Bounds from closed walks for the attractive Hubbard model on a two-dimensional net with four-rings, 8-rings and three sites per cell at n = 1

Spin-½ electrons move on an infinite two-dimensional lattice with sites A, B and C in each cell. Each cell's bonds, with the far end's cell offset in brackets, are of three types:
  α: A–B
  β: B–C, A–C(0,1)
  γ: A–B(1,1), B–A(1,1)
Coordination numbers are 4 for A and B, and 2 for C.

  H = −Σ_bonds t T_ij + Σ_sites U d_i,

with T_ij = Σ_σ (c†_iσ c_jσ + h.c.), n_i = n_i↑ + n_i↓ and d_i = n_i↑ n_i↓. Here t = 1 and U = −4. There is n = 1 electron per site, and e is the ground-state energy per site. What do closed walks prove about e and ⟨d⟩?

Bounds are rounded outwards (lower ones down, upper ones up). Gaps come from the printed bounds, as does the percentage after “at least”, which is rounded down.

The Langer–Mattis bound. The lattice is bipartite, so averaging over particle–hole conjugation makes every ⟨n_iσ⟩ = ½. Then b_iσ = (2n_i,−σ − 1)c_iσ has {b, b†} = 1 and ⟨{c, b†}⟩ = 0, so c and b obey Pauli's principle as two orbitals would. Since d = (c†b + b†c)/4 + n_σ/2, H is quadratic in them apart from U/4 per site, and a level ε of the hopping matrix gives the block [[ε, −0.5], [−0.5, 0]] for each spin. Filling the negative levels gives
  e ≥ −1 − avg √(ε² + 1),
where avg is the mean over that matrix's spectrum. The Fermi sea in a staggered potential ±Δ, averaged over its sign, has ⟨d_i⟩ = ¼ + m_i², m_i being its staggered shift of ⟨n_i↑⟩. With |U|m² ≥ 2Δm − Δ²/|U|,
  e ≤ −1 + Δ²/4 − avg √(ε² + Δ²).

At wave vector k the levels solve ε³ − (5 + 4 cos(k₁ + k₂) + 2 cos(2k₁ + 2k₂))ε + 2 cos k₁ + 2 cos k₂ + 2 cos(k₁ + 2k₂) = 0. Let w count the walks of j steps to each site. Then Σw², averaged over the start, is M_2j = avg ε^2j.
  From A (and likewise B), by j:
    1: 1 on B(−1,−1), B, C(0,1), B(1,1). Σw² = 4.
    2: 4 on A; 2 on A(−1,−1), A(1,1); 1 on A(−2,−2), C(−1,−1), C, B(0,1), C(1,1), A(2,2). Σw² = 30.
    3: 9 on B; 8 on B(−1,−1), B(1,1); 5 on C(0,1); 3 on B(−2,−2), B(2,2); 2 on C(−1,0), C(1,2); 1 on B(−3,−3), C(−2,−1), A(−1,−2), A(−1,0), A(0,−1), A(0,1), A(1,0), A(1,2), C(2,3), B(3,3). Σw² = 270.
    4: 30 on A; 22 on A(−1,−1), A(1,1); 13 on A(−2,−2), A(2,2); 10 on C; 9 on C(−1,−1), C(1,1); 8 on B(0,1); 4 on 4 sites; 3 on 3 sites; 2 on 4 sites; 1 on 9 sites. Σw² = 2648.
    5: 84 on B; 74 on B(−1,−1), B(1,1); 42 on B(−2,−2), B(2,2); 38 on C(0,1); 26 on C(−1,0), C(1,2); 19 on B(−3,−3), B(3,3); 17 on A(0,−1), A(0,1); 15 on 6 sites; 6 on 4 sites; 5 on B(−4,−4), B(4,4); 4 on C(−3,−2), C(3,4); 3 on C(0,−1); 2 on 6 sites; 1 on 9 sites. Σw² = 27250.
  From C, by j:
    1: 1 on A(0,−1), B. Σw² = 2.
    2: 2 on C; 1 on B(−1,−2), A(−1,−1), B(0,−1), A, B(1,0), A(1,1). Σw² = 10.
    3: 5 on A(0,−1), B; 2 on A(−1,−2), B(−1,−1), A(1,0), B(1,1); 1 on A(−2,−3), B(−2,−2), C(−1,−2), C(−1,0), C(0,−1), C(0,1), C(1,0), C(1,2), A(2,1), B(2,2). Σw² = 76.
    4: 10 on 3 sites including the start; 9 on 4 sites; 4 on C(−1,−1), C(1,1); 3 on 4 sites; 2 on C(−2,−2), C(2,2); 1 on 10 sites. Σw² = 710.
    5: 38 on A(0,−1), B; 26 on 4 sites; 15 on 4 sites; 11 on C(0,−1), C(0,1); 10 on 4 sites; 4 on 4 sites; 3 on 6 sites; 2 on 4 sites; 1 on 12 sites. Σw² = 7280.
    6: 101 on B(0,−1), A; 89 on 4 sites; 76 on C; 52 on C(−1,−1), C(1,1); 48 on 4 sites; 30 on C(−2,−2), C(2,2); 21 on 4 sites; 18 on A(0,−2), B(0,1); 16 on 4 sites; 8 on C(−3,−3), C(3,3); 6 on 4 sites; 5 on 4 sites; 3 on C(0,−2), C(0,2); 2 on 10 sites; 1 on 8 sites. Σw² = 78160.
Carried on to j = 6, this gives M_2 = (2 × 4 + 2)/3 = 10/3, M_4 = (2 × 30 + 10)/3 = 70/3, M_6 = (2 × 270 + 76)/3 = 616/3, M_8 = (2 × 2648 + 710)/3 = 2002, M_10 = 61780/3 and M_12 = 656992/3.

In x = ε², the square root has negative even derivatives and positive odd ones. So Gauss's quadrature overestimates its mean, and Radau's, with an extra node at x = 0, underestimates it.
  One Gauss node, at M_2: e ≥ −1 − √(10/3 + 1) ≥ −3.0817.
  One Radau node, at M_4/M_2 = 7 with weight M_2²/M_4 = 10/21, and Δ = 1.5: −1 + 0.5625 − (11/21) × 1.5 − (10/21)√(7 + 2.25) gives e ≤ −2.6714.
More nodes are zeros of the orthogonal polynomials P_(j+1) = εP_j − a_j P_(j−1), with a_j = 10/3, 11/3, 189/55, 1489/495, 262229/93807, ≈4.1997. Numbers marked ≈ are rounded from exact fractions, which the later steps use. An equation with ≈ has rounded coefficients, and the nodes solve the exact one. Each sum is of weight × square root, and its bound is certified from unrounded values.
  Gauss, to M_6: 55x² − 574x + 630 = 0 at 1.24642 and 9.18994; 0.73728 × 1.49881 + 0.26272 × 3.19217 ≈ 1.94369, so e ≥ −2.9437.
  Radau, to M_8, Δ = 1.43: 45x² − 605x + 1463 = 0 at 3.16172 and 10.28272; 0.33926 × 1.43000 + 0.48601 × 2.28180 + 0.17473 × 3.51107 ≈ 2.20761, so e ≤ −2.6963.
  Gauss, to M_10: 10423x³ − 169268x² + 642943x − 333746 = 0 at 0.61485, 4.81964 and 10.80536; 0.54442 × 1.27077 + 0.32145 × 2.41239 + 0.13413 × 3.43589 ≈ 1.92815, so e ≥ −2.9282.
  Radau, to M_12, Δ = 1.42: x³ − 20.44x² + 118.15x − 168.56 ≈ 0 at 2.12936, 6.99708 and 11.31314; 0.27481 × 1.42000 + 0.44078 × 2.03611 + 0.19064 × 3.00225 + 0.09377 × 3.65096 ≈ 2.20241, so e ≤ −2.6983.
Walks of 16 steps give −2.9248 ≤ e ≤ −2.6985, and of 24 or 32 steps give −2.9241 ≤ e ≤ −2.6986, in <0.1 s. By Radau's rule the lower formula is at most −2.9240.

Anderson's bound instead spreads one cell of H − μN over equivalent terms of an operator h on the sites A00 A10 A11 B11 C11 A22, numbered from 1, and takes its lowest level over all particle numbers. Sites are named by position, so B10 is site B of cell (1,0). The best weights, at μ = −2, round to
  h = −T_34 − 0.21 T_25 − 1.79 T_45 − 2(T_14 + T_46)/2 + 0.26 d_2 − 8.26 d_4 − 4 d_5 − 0.13 n_2 + 4.13 n_4 + 2 n_5.
With 0, 1, 2, … electrons the lowest levels are about 0.00, −0.80, −2.85, −3.005, −3.005, −3.005, −3.005, −3.005, −3.005, −3.005, −2.85, −0.80, 0.00. The proved minimum gives e ≥ [−3.0050 − 2 × 3]/3 ≥ −3.0017. A separate certificate, not shown, has less rounded coefficients, and its own minimum over all particle numbers gives −3.0004.
Below, U varies, and the best bounds' gap is relative to U/2 minus the upper bound.
U | Langer–Mattis | cluster | upper bound | gap
−1 | −1.8176 | −2.0250 | −1.7660 | 4.1%
−2 | −2.1581 | −2.3214 | −2.0365 | 12%
−4 | −2.9241 | −3.0004 | −2.6986 | 32%
−8 | −4.6401 | −4.6121 | −4.3951 | 55%
−16 | −8.3803 | −8.3043 | −8.2054 | 48%
The cluster is better at U = −8 and −16. At large |U| the two formulas tend to U/2 − (20/3)/|U| and U/2 − (10/3)/|U|.

At U = −4, a BCS state (on-site pair amplitudes up to 0.39) improves the upper bound to −2.7014, so at least 1% of the gap between the two 32-step bounds lies on the upper side. Thus −2.9241 ≤ e ≤ −2.7014. The lower bound comes from walks of 32 steps, by a separate certificate that is not shown. Since e is concave in U with slope ⟨d⟩, the chord to U = −1 gives ⟨d⟩ ≥ (−1.8176 + 2.7014)/3 ≥ 0.294, and that to U = −16 gives ⟨d⟩ ≤ (−2.7014 + 8.3043)/12 ≤ 0.467. Uncertified, the lower formula's slope is 0.403, and the best trial state has 0.375.